A quadrilateral in the magnetic field B = 0.5

The vertices are (0, 0), (6, 0), (10, 3) and (4, 7). Bound the lowest eigenvalue λ₁ of the continuum (−i∇ − A)², with curl A = B and hard walls.

Bounds, including that on |A|, are rounded outwards (lower ones down, upper ones up). Percentages come from the printed bounds.

The flux is 0.5×38/2π = 3.02 quanta. Take A = B(0.1x − 0.6y + 1.6, 0.4x − 0.1y − 1.7).

corner | A/B | squared
(0, 0) | (1.6, −1.7) | 5.45
(6, 0) | (2.2, 0.7) | 5.33
(10, 3) | (0.8, 2) | 4.64
(4, 7) | (−2.2, −0.8) | 5.48

So |A| ≤ 2.35B, and by the triangle inequality no √λₙ moves faster than 2.35 per unit of B. If the bound so carried for level n exceeds Ritz value n − 1, Lehmann–Goerisch restores tight lower bounds below n. Each step thus spends at least one level. At B = 0, where Lehmann–Goerisch starts the chain from Liu's bound on a higher level, 0.55909 ≤ λ₁ ≤ 0.55911. Each row carries one bound to the next field, checks it against the Ritz value below it, and encloses λ₁ there.

at the old B | new B | carried bound | Ritz | λ₁
λ₂₀ ≥ 8.488 | 0.03 | (√8.488 − 0.0705)² ≥ 8.082 | λ₁₉ ≤ 7.970 | 0.5596 to 0.5597
λ₁₉ ≥ 7.926 | 0.05 | (√7.926 − 0.047)² ≥ 7.663 | λ₁₈ ≤ 7.614 | 0.5605 to 0.5606
λ₁₈ ≥ 7.560 | 0.08 | (√7.560 − 0.0705)² ≥ 7.177 | λ₁₇ ≤ 7.110 | 0.5627 to 0.5628
λ₁₇ ≥ 7.070 | 0.095 | (√7.070 − 0.03525)² ≥ 6.883 | λ₁₆ ≤ 6.808 | 0.5641 to 0.5642
λ₁₆ ≥ 6.783 | 0.12 | (√6.783 − 0.05875)² ≥ 6.480 | λ₁₅ ≤ 6.446 | 0.5671 to 0.5672
λ₁₅ ≥ 6.407 | 0.145 | (√6.407 − 0.05875)² ≥ 6.113 | λ₁₄ ≤ 6.055 | 0.5709 to 0.5710
λ₁₄ ≥ 6.039 | 0.16 | (√6.039 − 0.03525)² ≥ 5.866 | λ₁₃ ≤ 5.827 | 0.5734 to 0.5735
λ₁₃ ≥ 5.807 | 0.2 | (√5.807 − 0.094)² ≥ 5.362 | λ₁₂ ≤ 5.291 | 0.5814 to 0.5815
λ₁₂ ≥ 5.285 | 0.24 | (√5.285 − 0.094)² ≥ 4.861 | λ₁₁ ≤ 4.831 | 0.5912 to 0.5913
λ₁₁ ≥ 4.821 | 0.265 | (√4.821 − 0.05875)² ≥ 4.566 | λ₁₀ ≤ 4.505 | 0.5982 to 0.5983
λ₁₀ ≥ 4.499 | 0.29 | (√4.499 − 0.05875)² ≥ 4.253 | λ₉ ≤ 4.202 | 0.6058 to 0.6059
λ₉ ≥ 4.197 | 0.345 | (√4.197 − 0.12925)² ≥ 3.684 | λ₈ ≤ 3.666 | 0.6249 to 0.6250
λ₈ ≥ 3.657 | 0.38 | (√3.657 − 0.08225)² ≥ 3.349 | λ₇ ≤ 3.310 | 0.6386 to 0.6387
λ₇ ≥ 3.308 | 0.42 | (√3.308 − 0.094)² ≥ 2.974 | λ₆ ≤ 2.958 | 0.6558 to 0.6559
λ₆ ≥ 2.951 | 0.485 | (√2.951 − 0.15275)² ≥ 2.449 | λ₅ ≤ 2.409 | 0.6869 to 0.6871
λ₅ ≥ 2.408 | 0.5 | (√2.408 − 0.03525)² ≥ 2.299 | λ₄ ≤ 2.111 | 0.694735 to 0.694741

After 16 steps with 636 quintic functions (3.5 s), 0.694735 ≤ λ₁ ≤ 0.694741, a width of 0.0044% of the magnetic shift, which is about 0.694741 − 0.55909 = 0.135651. Also 1.096 ≤ λ₂ ≤ 1.097 and 1.625 ≤ λ₃ ≤ 1.626. The Landau bound λ₁ ≥ B reaches 72% of λ₁, and the diamagnetic bound, which is the field-free 0.55909, reaches 80%. Uncertified, the field-free state has the position covariance C ≈ [1.36, 0.13; 0.13, 1.06], so its shift B² det C/tr C ≈ 0.147 in the best linear gauge is 1.08 times the true one.